Exactly solvable pieces for the spin-2 Heisenberg model on the hyperoctagon lattice

Spins 2 sit on the infinite hyperoctagon lattice (the cubic three-coordinated net (10,3)-a). Its 3D cell has four sites (A1 to A4), and A3(0,1,0) is A3 shifted by (0,1,0) cells. Each cell's six bonds are equivalent, with J = 1: A1–A2, A1–A3(0,1,0), A1–A4(0,0,−1), A2–A3, A2–A4, A3–A4(1,0,0).
H = Σ J Sᵢ·Sⱼ counts each bond once, with ħ = 1. Bound the ground-state energy per site, e.

Decimal bounds are rounded outwards (lower ones down, upper ones up). Gaps and percentages come from the printed numbers.

Let c be the mean of ⟨S·S⟩ over the bonds. There are 3/2 bonds per site, so e = (3/2)c. An operator inequality on a small piece, averaged over its symmetry copies, constrains c in any state. Minimizing e under such constraints gives a lower bound. A piece's sites are numbered as listed, and a sum of spins shares its letter with its quantum number.

Single bonds allow −6 ≤ c ≤ 4, so e ≥ −9, with the optimum c = −6.

Stars.
(a) On the three-arm star {A1, A2, A3(0,1,0), A4(0,0,−1)}, K = S₂+S₃+S₄ and T = S₁+K give S₁·K = (1/2)T(T+1) − (1/2)K(K+1) − 3, with minimum −14 at (K, T) = (6, 4) (next −12 at (5, 3), then −10 at (4, 2)). Its three bonds give 3c ≥ −14, which the last optimum's −18 violates.
By (a), e = (1/2)(3c) ≥ −7, now at c = −14/3.

Trial states give upper bounds.
Put A2 down and A1, A3 and A4 up, reversing with each step along the first, second or third axis. Then 6 of 6 bonds are antiparallel, so c = −4 and e ≤ −6.
On each antiparallel bond, with i up and j down, now apply exp(−2iθ SˣᵢSʸⱼ), and write s = sin θ, u = cos θ. These gates commute, and a partner of spin S shortens a site's mean spin by u^(2S). Summing 2S over a site's partners gives m = 12. With g = uᵐ⁻¹, a gated bond's ⟨S·S⟩ is multiplied by gᵢgⱼ + s(gᵢ + gⱼ):
  c = −4u²² − 8su¹¹
At s = 0.09, c ≈ −4.34619 and e ≤ −6.5192.

Each row keeps the pieces above it, except in the last column. Gaps run from the exact fractions above to the −6.5192 of the gated state, relative to its magnitude.
pieces added | inequalities kept for these pieces (the strongest for each left side) | e ≥ | gap | e ≥ from these and single bonds
single bonds | 2 | −9.0000 | 38% | −9.0000
stars | 1 | −7.0000 | 7.4% | −7.0000

So −7.0000 ≤ e ≤ −6.5192.